A ground-state mean from energy bounds: the transverse-field Ising model on an infinite decorated chain of three sites per cell

Each site has a spin ½ with Pauli matrices X, Y, Z, and a string is a product of these. H is the sum of h over all shifts of the site numbers by multiples of 3. Its ground-state energy is e₀ for each copy of h. Enclose ⟨O⟩ in any ground state that those shifts leave unchanged, for
  (a) h = −3Z₁Z₂ − Z₁Z₅ − 3Z₂Z₃ − 3Z₂Z₄ − 3Z₂Z₅ − Z₂Z₆ − 2X₁ − 5X₂ − 5X₃
    O = X₁ + X₂ + X₃
  (b) h = −2Z₁Z₂ − 2Z₁Z₅ − 2Z₂Z₃ − 2Z₂Z₄ − 2Z₂Z₅ − 2Z₂Z₆ − X₁ − X₂ − X₃
    O = X₁ + X₂ + X₃
  (c) h = −4Z₁Z₂ − Z₁Z₅ − 4Z₂Z₃ − Z₂Z₄ − 4Z₂Z₅ − Z₂Z₆ − X₁ − 2X₂ − 2X₃
    O = Z₁Z₂ + Z₁Z₅ + Z₂Z₃ + Z₂Z₄ + Z₂Z₅ + Z₂Z₆

Bounds are rounded outwards (lower ones down, upper ones up). Percentages come from the rounded numbers as printed.

(a) For an upper bound, take these blocks side by side (unnormalized, with Z = 1 on ↑), repeated every three sites:
  6|↑⟩ + |↓⟩ on site 1, with ⟨X₁⟩ = 12/37, ⟨Z₁⟩ = 35/37
  6|↑⟩ + |↓⟩ on site 2, with ⟨X₂⟩ = 12/37, ⟨Z₂⟩ = 35/37
  2|↑⟩ + |↓⟩ on site 3, with ⟨X₃⟩ = 4/5, ⟨Z₃⟩ = 3/5
A term's mean is the product of its parts' means in the blocks. This gives ⟨h⟩ = −3·(35/37)·(35/37) − (35/37)·(35/37) − 3·(35/37)·(3/5) − 3·(35/37)·(35/37) − 3·(35/37)·(35/37) − (35/37)·(3/5) − 2·(12/37) − 5·(12/37) − 5·(4/5) ≤ −17.4886.

From here on, consider only states that H's shifts leave unchanged, so that a string and its shifts have the same mean. If K = h + λO has ⟨K⟩ ≥ L in every such state, then in a ground state λ⟨O⟩ is at least L minus the trial energy.

For λ = 2, K = −3Z₁Z₂ − Z₁Z₅ − 3Z₂Z₃ − 3Z₂Z₄ − 3Z₂Z₅ − Z₂Z₆ − 3X₂ − 3X₃. On any set of mutually anticommuting strings P, Σ⟨P⟩² ≤ 1, because the operator Σ⟨P⟩P has the mean Σ⟨P⟩² and squares to that same number. These inequalities can be added with weights. The weighted sets
  3 × {Z₁Z₂, X₂}
  4 × {Z₂Z₃, X₃}
  3 × {Z₂Z₄, X₂}
  1 × {Z₁Z₅, X₅}
  3 × {Z₂Z₅, X₂}
  1 × {Z₂Z₆, X₆}
add up to 3⟨Z₁Z₂⟩² + ⟨Z₁Z₅⟩² + 4⟨Z₂Z₃⟩² + 3⟨Z₂Z₄⟩² + 3⟨Z₂Z₅⟩² + ⟨Z₂Z₆⟩² + 10⟨X₂⟩² + 5⟨X₃⟩² ≤ 15. By Cauchy–Schwarz, with each squared coupling divided by its coefficient in that sum,
  ⟨K⟩² ≤ 15·(9/3 + 1 + 9/4 + 9/3 + 9/3 + 1 + 9/10 + 9/5) = 957/4,
so ⟨O⟩ ≥ (−√(957/4) + 17.4886)/2 ≥ 1.010.

For λ = −4, K = −3Z₁Z₂ − Z₁Z₅ − 3Z₂Z₃ − 3Z₂Z₄ − 3Z₂Z₅ − Z₂Z₆ − 6X₁ − 9X₂ − 9X₃. The weighted sets
  3 × {Z₁Z₂, X₁}
  4 × {Z₂Z₃, X₃}
  3 × {Z₂Z₄, X₂}
  1 × {Z₁Z₅, X₁}
  3 × {Z₂Z₅, X₂}
  1 × {Z₂Z₆, X₆}
add up to 3⟨Z₁Z₂⟩² + ⟨Z₁Z₅⟩² + 4⟨Z₂Z₃⟩² + 3⟨Z₂Z₄⟩² + 3⟨Z₂Z₅⟩² + ⟨Z₂Z₆⟩² + 4⟨X₁⟩² + 6⟨X₂⟩² + 5⟨X₃⟩² ≤ 15. By Cauchy–Schwarz,
  ⟨K⟩² ≤ 15·(9/3 + 1 + 9/4 + 9/3 + 9/3 + 1 + 36/4 + 81/6 + 81/5) = 3117/4,
so ⟨O⟩ ≤ (√(3117/4) − 17.4886)/4 ≤ 2.607.

Hence 1.010 ≤ ⟨O⟩ ≤ 2.607, which is 27% of [−3, 3]. Numerically (uncertified, on a ring of 12 sites) ⟨O⟩ ≈ 1.432.

(b) For an upper bound, take the state, repeated every three sites:
  |↑↓↓⟩ + |↓↓↑⟩ + 7|↓↓↓⟩ on sites 1, 5 and 9, with ⟨X₁⟩ = ⟨X₉⟩ = 14/51, ⟨Z₁⟩ = ⟨Z₉⟩ = −49/51, ⟨X₅⟩ = 0, ⟨Z₅⟩ = −1, ⟨Z₁Z₅⟩ = ⟨Z₅Z₉⟩ = 49/51
This gives ⟨h⟩ = −2·(−49/51)·(−1) − 2·(49/51) − 2·(−1)·(−49/51) − 2·(−1)·(−49/51) − 2·(−1)·(−1) − 2·(49/51) − 14/51 − 14/51 = −620/51 ≤ −12.1568.

For λ = 1, K = −2Z₁Z₂ − 2Z₁Z₅ − 2Z₂Z₃ − 2Z₂Z₄ − 2Z₂Z₅ − 2Z₂Z₆. The weighted sets
  1 × {Z₁Z₂}
  1 × {Z₂Z₃}
  1 × {Z₂Z₄}
  1 × {Z₁Z₅}
  1 × {Z₂Z₅}
  1 × {Z₂Z₆}
add up to ⟨Z₁Z₂⟩² + ⟨Z₁Z₅⟩² + ⟨Z₂Z₃⟩² + ⟨Z₂Z₄⟩² + ⟨Z₂Z₅⟩² + ⟨Z₂Z₆⟩² ≤ 6. By Cauchy–Schwarz,
  ⟨K⟩² ≤ 6·(4 + 4 + 4 + 4 + 4 + 4) = 144,
so ⟨O⟩ ≥ (−√144 + 12.1568) ≥ 0.156.

For λ = −1, K = −2Z₁Z₂ − 2Z₁Z₅ − 2Z₂Z₃ − 2Z₂Z₄ − 2Z₂Z₅ − 2Z₂Z₆ − 2X₁ − 2X₂ − 2X₃. The weighted sets
  1 × {Z₁Z₂, X₁}
  1 × {Z₂Z₃, X₃}
  1 × {Z₂Z₄, X₂}
  1 × {Z₁Z₅, X₁}
  1 × {Z₂Z₅, X₂}
  1 × {Z₂Z₆, X₆}
add up to ⟨Z₁Z₂⟩² + ⟨Z₁Z₅⟩² + ⟨Z₂Z₃⟩² + ⟨Z₂Z₄⟩² + ⟨Z₂Z₅⟩² + ⟨Z₂Z₆⟩² + 2⟨X₁⟩² + 2⟨X₂⟩² + 2⟨X₃⟩² ≤ 6. By Cauchy–Schwarz,
  ⟨K⟩² ≤ 6·(4 + 4 + 4 + 4 + 4 + 4 + 4/2 + 4/2 + 4/2) = 180,
so ⟨O⟩ ≤ (√180 − 12.1568) ≤ 1.260.

Hence 0.156 ≤ ⟨O⟩ ≤ 1.260, which is 18% of [−3, 3]. Numerically ⟨O⟩ ≈ 0.481.

(c) For an upper bound, take the state, repeated every three sites:
  |↓↓↑⟩ + 5|↓↓↓⟩ on sites 1, 2 and 3, with ⟨X₁⟩ = ⟨X₂⟩ = 0, ⟨Z₁⟩ = ⟨Z₂⟩ = −1, ⟨X₃⟩ = 5/13, ⟨Z₃⟩ = −12/13, ⟨Z₁Z₂⟩ = 1, ⟨Z₂Z₃⟩ = 12/13
This gives ⟨h⟩ = −4 − (−1)·(−1) − 4·(12/13) − (−1)·(−1) − 4·(−1)·(−1) − (−1)·(−12/13) − 2·(5/13) = −200/13 ≤ −15.3846.

For λ = 1, K = −3Z₁Z₂ − 3Z₂Z₃ − 3Z₂Z₅ − X₁ − 2X₂ − 2X₃. The weighted sets
  2 × {Z₁Z₂, X₁}
  1 × {Z₁Z₂, X₂}
  3 × {Z₂Z₃, X₃}
  3 × {Z₂Z₅, X₂}
add up to 3⟨Z₁Z₂⟩² + 3⟨Z₂Z₃⟩² + 3⟨Z₂Z₅⟩² + 2⟨X₁⟩² + 4⟨X₂⟩² + 3⟨X₃⟩² ≤ 9. By Cauchy–Schwarz,
  ⟨K⟩² ≤ 9·(9/3 + 9/3 + 9/3 + 1/2 + 4/4 + 4/3) = 213/2,
so ⟨O⟩ ≥ (−√(213/2) + 15.3846) ≥ 5.064.

For λ = −4, K = −8Z₁Z₂ − 5Z₁Z₅ − 8Z₂Z₃ − 5Z₂Z₄ − 8Z₂Z₅ − 5Z₂Z₆ − X₁ − 2X₂ − 2X₃. The weighted sets
  1 × {Z₁Z₂, X₁}
  2 × {Z₁Z₂, X₂}
  3 × {Z₂Z₃, X₃}
  2 × {Z₂Z₄, X₂}
  2 × {Z₁Z₅, X₁}
  3 × {Z₂Z₅, X₂}
  2 × {Z₂Z₆, X₆}
add up to 3⟨Z₁Z₂⟩² + 2⟨Z₁Z₅⟩² + 3⟨Z₂Z₃⟩² + 2⟨Z₂Z₄⟩² + 3⟨Z₂Z₅⟩² + 2⟨Z₂Z₆⟩² + 3⟨X₁⟩² + 7⟨X₂⟩² + 5⟨X₃⟩² ≤ 15. By Cauchy–Schwarz,
  ⟨K⟩² ≤ 15·(64/3 + 25/2 + 64/3 + 25/2 + 64/3 + 25/2 + 1/3 + 4/7 + 4/5) = 21673/14,
so ⟨O⟩ ≤ (√(21673/14) − 15.3846)/4 ≤ 5.991.

Hence 5.064 ≤ ⟨O⟩ ≤ 5.991, which is 7.7% of [−6, 6]. Numerically ⟨O⟩ ≈ 5.773.